Free energy of the Blume–Capel model on the triangular lattice

The infinite triangular lattice has a site at each integer (x,y). Bonds join sites that differ by (1,0), (0,1) or (1,−1). Each site has a spin σ = +1, 0 or −1. The Boltzmann weight has a factor (4/5)^(σᵢσⱼ) for each bond and 6^(σᵢ²) for each site. Z sums these weights on a box of N sites with free boundaries. Bound p = lim (ln Z)/N, which is −βf per site.

Bounds are rounded outwards (lower ones down, upper ones up). Gaps and percentages come from the printed numbers.

Give the states +, 0, − independent probabilities (6/13, 1/13, 6/13) on every site. By Gibbs–Bogoliubov, p is at least any state's entropy plus its mean log weight, here 0.9110 + (12/13) ln 6, so p ≥ 2.5649.

Order the sites by y, then x, and write the weight as a product of one factor W per site, which depends on that site and on a few earlier ones, its shield. Summing over the last site turns its W into a number R(shield), and so on backwards, so each site multiplies Z by between min R and max R. Moving a positive factor from some sites in one W to their translates in another leaves p unchanged, and can make R more even. Site 0 is the origin, and its shield is the first k of 1, 2, … = (−1,0), (1,−1), (0,−1), (2,−1), (3,−1), (−2,0), (4,−1), (−3,0). Shield states are listed up to reversing all spins.

With nothing moved, only the sites that interact with site 0 matter.
W = (4/5)^(σ₀σ₁ + σ₀σ₂ + σ₀σ₃) · 6^(σ₀²), so R(+++) = 3.07 + 1 + 11.72 = 15.79, R(++0) = R(+0+) = R(0++) = 3.84 + 1 + 9.38 = 14.22, R(+0−) = R(+−0) = R(0+−) = R(000) = 2×6.00 + 1 = 13.00, and otherwise R = 13.30.
Hence, rounding outwards, 13.00 ≤ e^p ≤ 15.80, and 2.564 ≤ p ≤ 2.761.

At k = 3, move factors from 3 to 0; 1,3 to 0,2 and 2,3 to 0,1.
W = (4/5)^(σ₀σ₁ + σ₀σ₂ + σ₀σ₃) · 6^(σ₀²) · (41/40)^(σ₀² − σ₃²) · (26/25)^(σ₀σ₁ + σ₀σ₂ − σ₁σ₃ − σ₂σ₃), so R(+++) = 13.99, R(++0) = 14.14, R(++−) = 5.615 + 1.055 + 7.500 = 14.17, R(+0+) = R(0++) = 13.45, R(+00) = R(0+0) = 13.51, R(+0−) = R(0+−) = 13.50, R(+−+) = R(+−−) = R(00+) = 4.80 + 0.98 + 7.50 = 13.28, R(+−0) = R(000) = 13.30.
Hence, rounding outwards, 13.27 ≤ e^p ≤ 14.18, and 2.585 ≤ p ≤ 2.652.

At k = 4, move factors from 2 to 0; 3 to 0; 1,2 to 0,4; 1,3 to 0,2 and 2,3 to 0,1.
W = (4/5)^(σ₀σ₁ + σ₀σ₂ + σ₀σ₃) · 6^(σ₀²) · (73/72)^(σ₀² − σ₂²) · (49/48)^(σ₀² − σ₃²) · (37/36)^(σ₀σ₄ − σ₁σ₂) · (23/22)^(σ₀σ₂ − σ₁σ₃) · (30/29)^(σ₀σ₁ − σ₂σ₃). The 41 sums run from R(0+++) = 3.989 + 0.934 + 8.434 ≈ 13.36 to R(++−−) = 5.31 + 1.02 + 7.50 = 13.83.
Hence, rounding outwards, 13.35 ≤ e^p ≤ 13.84, and 2.591 ≤ p ≤ 2.628.

Next, arbitrary moved factors are optimized for each side separately, the lower one by a local search. The upper bound is then the Markov entropy decomposition, which replaces the entropy per site by that of a site given its shield. Gaps are relative to Δ = p − 2.2931, the gain over uniformly random states, which is 0.322 at the midpoint of the best bounds.
k | shield states | p ≥ | p ≤ | gap/Δ | time
3 | 14 | 2.586 | 2.643 | 18% | 0.09 s
4 | 41 | 2.609 | 2.621 | 3.7% | 0.1 s
5 | 122 | 2.6102 | 2.6195 | 2.9% | 0.1 s
6 | 365 | 2.6145 | 2.6160 | 0.47% | 0.2 s
7 | 1,094 | 2.6146 | 2.6160 | 0.43% | 0.7 s
8 | 3,281 | 2.61519 | 2.61535 | 0.050% | 6 s

Adding (−3,0) at k = 8 divides the gap by 8.8, while adding (4,−1) at k = 7 removes 6.7% of it. The Bethe approximation, 2.6287, lies 4.1% of Δ above the best upper bound. At k = 6, the upper bound is 2.761 with nothing moved, 2.7481 with one-site factors, 2.6166 with pairs, 2.6163 with triples and 2.6160 with four-site factors, as with all factors.

The local distribution that attains the k = 8 upper bound has, uncertified, ⟨σᵢσⱼ⟩ = −0.135 and ⟨σᵢ²⟩ = 0.930, against 0 and 0.923 in the product state. With the weight 6^(σᵢ²) changed to w^(σᵢ²), the bounds on p are these.
w | product state ≥ | k = 6 ≥ | k = 6 ≤
5/2 | 1.791 | 1.8333 | 1.8345
4 | 2.197 | 2.2437 | 2.2451
5 | 2.397 | 2.4462 | 2.4476
6 | 2.564 | 2.6145 | 2.6160
8 | 2.833 | 2.8844 | 2.8860
10 | 3.044 | 3.0968 | 3.0984
20 | 3.713 | 3.7680 | 3.7697